Stability against breakup of charges (+5, −1, −1, −1, −2) of masses (∞, 1, 1, 1, 1)

Five point charges move in continuous three-dimensional space, with H = Σ pᵢ²/2mᵢ + Σᵢ<ⱼ qᵢqⱼ/rᵢⱼ and ħ = 1. Particles 1 to 5 have charges +5, −1, −1, −1, −2 and masses ∞, 1, 1, 1, 1. E is the bottom of the spectrum. No exclusion principle is imposed, as if identical particles were bosons or all had different internal states. Labels such as 12 name groups of particles. Is there a bound state, and by how much?

All bounds are rounded outwards (lower ones down, upper ones up). Percentages come from the printed numbers and, except the first trial function's, are rounded down.

By the HVZ theorem the continuum starts at the lowest breakup into two fragments. A trial energy proves binding only against lower bounds on those. A fragment with no attraction counts as 0, and a pair with attraction −g/r and ν = 1/mᵢ + 1/mⱼ has −g²/(2ν). Triples are bounded below by a verified local energy (Barta) or by their pairs, and quadruples by a splitting into triples. Upper bounds come from Gaussians or from their own breakups. Rounded outwards:
12, 13, 14: g = 5, ν = 1, energy −12.5
15: g = 10, ν = 1, energy −50
123, 124, 134: [−22.070, −22.030], at least 76% below its pair 12
125, 135, 145: [−55.564, −55.322], at least 10% below its pair 15
1234: [−29.072, −28.925]
1235, 1245, 1345: [−58.923, −58.628]

The breakups, up to symmetry, are:
fragments | their charges | energy
1235 + 4 | +1, −1 | [−58.923, −58.628]
125 + 34 | +2, −2 | [−55.564, −55.322]
234 + 15 | −3, +3 | −50
1234 + 5 | +2, −2 | [−29.072, −28.925]
123 + 45 | +3, −3 | [−22.070, −22.030]
235 + 14 | −4, +4 | −12.5
2345 + 1 | −5, +5 | 0
The lowest is 1235 + 4. If the lowest breakup has oppositely charged fragments, their 1/r tail binds them. Here every breakup is of that type. So the system is bound whatever a trial function gives.

A first trial function is exp(−Σ aᵢⱼrᵢⱼ²), with a₁₂ = a₁₃ = a₁₄ = 1.7, a₁₅ = 28 and the rest zero. Its kinetic energy is (3/2)Σaν ≈ (3/2)(3 × 1.7 × 1 + 28 × 1) ≈ 49.7. Each ⟨1/r⟩ is √(8/(πΩ)), where Ω is the pair's resistance in a network of conductances aᵢⱼ: Ω₁₂ = Ω₁₃ = Ω₁₄ = 0.5882, Ω₁₅ = 0.03571, Ω₂₃ = Ω₂₄ = Ω₃₄ = 1.176, Ω₂₅ = Ω₃₅ = Ω₄₅ = 0.6239. The potential energy is −15 × 2.081 − 10 × 8.445 + 3 × 1.472 + 6 × 2.020 ≈ −99.1. The total, about −49.4, is 16% short of −58.923.

Sums of such Gaussians, symmetrized and with every aᵢⱼ locally optimized as a random search adds terms, under a growing cap on their widths, give in ball arithmetic the upper bounds U. Margins are relative, and rounded down.
Gaussians | U | margin below −58.923 | below −58.628 (no proof) | seconds
1 | −51.0 | −13.5% | −13.1% | 0.02
4 | −59.3 | 0.639% | 1.14% | 0.09
12 | −60.1 | 1.99% | 2.51% | 0.5
35 | −60.280 | 2.30% | 2.81% | 1.7
100 | −60.300 | 2.33% | 2.85% | 6.4
300 | −60.302 | 2.34% | 2.85% | 38

U first passes −58.923 with four Gaussians. The system is bound, by at least 1.37. A separate splitting of H into triples gives E ≥ −60.99, so the binding energy is at most 2.37.

In the last trial state (⟨1/r⟩ is rounded so as to raise the energy, and ⟨r⟩ is uncertified):
pairs | qᵢqⱼ | ⟨1/r⟩ | ⟨r⟩ | ⟨r⟩ of the pair alone
12, 13, 14 | −5 | 2.8887 | 0.578 | 0.300
15 | −10 | 9.7027 | 0.156 | 0.150
23, 24, 34 | +1 | 1.5981 | 0.879 | –
25, 35, 45 | +2 | 2.4932 | 0.611 | –